Temple and Schur bounds for Mn₄ as a cubane

Sites 1, 2, 3 are Mn³⁺ (s = 2); site 4 is Mn⁴⁺ (s = 3/2). H = Σ J Sᵢ·Sⱼ over 6 bonds (model values, cm⁻¹):
J = 20 on 1–2, 1–3, 2–3
J = −12 on 3–4
J = −10 on 2–4
J = −8 on 1–4
Bound E(S), the lowest energy of total spin S, and find the ground state's spin.

Bounds are rounded outwards (lower ones down, upper ones up), and the terms of Schur's sum are rounded up. Errors and differences come from the printed numbers.

With S(…) summing spins, H is H₀ = 20 S₁·S₃ + 20 S(1,3)·S₂ − 10 S(1,2,3)·S₄ plus V = 2 S₁·S₄ − 2 S₃·S₄. If S(1,3) and S(1,2,3) have spins a and b, H₀ has Kambe's levels ε = 15 b(b+1) − 5 S(S+1) − 161.25. Piece by piece,
  2 S₁·S₄ ≥ −2×(3/2)×(2 + 1) = −9
  −2 S₃·S₄ ≥ −2×2×(3/2) = −6
So V ≥ −9 − 6 = −15.

By Weyl, a sector's nth level is at least its nth ε − 15; ρ is this bound for n = 2. Its first Kambe state has ⟨H⟩ = η ≥ E, where each bond of V adds J × projection factors × the dot product of the groups it joins. V's squared elements w to other states follow from 6j symbols, and only nonzero ones are listed. Temple gives E ≥ η − Σw/(ρ − η) if η < ρ. The Schur complement gives E ≥ L if L < ρ and Σ w/(ε − 15 − L) ≤ η − L.

S = 3/2, 13 multiplets: (a, b) = (2, 0) at ε = −180, (1, 1) at −150, (2, 1) at −150, (3, 1) at −150, …
  η = −180 + 0 + 0 = −180, and ρ = −165.
  To (1, 1) at −150: w = (2 + 2)²×21/8 = 42
  To (3, 1) at −150: w = (2 + 2)²×3 = 48
  Temple: E ≥ −180 − 90/15 ≥ −186.00.
  Schur: L = −184.6 works, as 42/19.6 + 48/19.6 ≤ 2.143 + 2.449 = 4.592 ≤ 4.6.

S = 5/2, 15 multiplets: (a, b) = (1, 1) at ε = −175, (2, 1) at −175, (3, 1) at −175, (0, 2) at −115, …
  η = −175 + 2×(−1/4)×(3/2) − 2×(−1/4)×(3/2) = −175. The lowest ε is degenerate, so Weyl's E ≥ −190 stands.

Diagonalization certifies −182.7921 ≤ E(3/2) ≤ −182.7920. Errors from that upper end, relative to η − E ≈ −180 + 182.792 = 2.792, with Schur and Ritz keeping the lowest Kambe states exactly:
  Weyl: ≥ −195 (437%)
  Temple: ≥ −186.00 (115%)
  1 state: ≥ −184.6 (65%), ≤ −180 (100%)
  4 states: ≥ −182.8004 (0.30%), ≤ −182.749 (1.5%)
  9 states: ≥ −182.7921 (<0.01%), ≤ −182.7919 (<0.01%)
Second-order perturbation theory, −180 − 42/30 − 48/30 ≈ −183.00, is too low by 7.4% of η − E.

For other spins Weyl gives E(7/2) ≥ −165 from (0, 2), E(1/2) ≥ −150 from (1, 1), E(9/2) ≥ −120 from (1, 3), and no less for the rest. That leaves S = 3/2 and 5/2 open. With every sector diagonalized, E(3/2) ≤ −182.792 and any other spin has E ≥ −182.365, so 3/2 is lowest, by at least 0.427 cm⁻¹.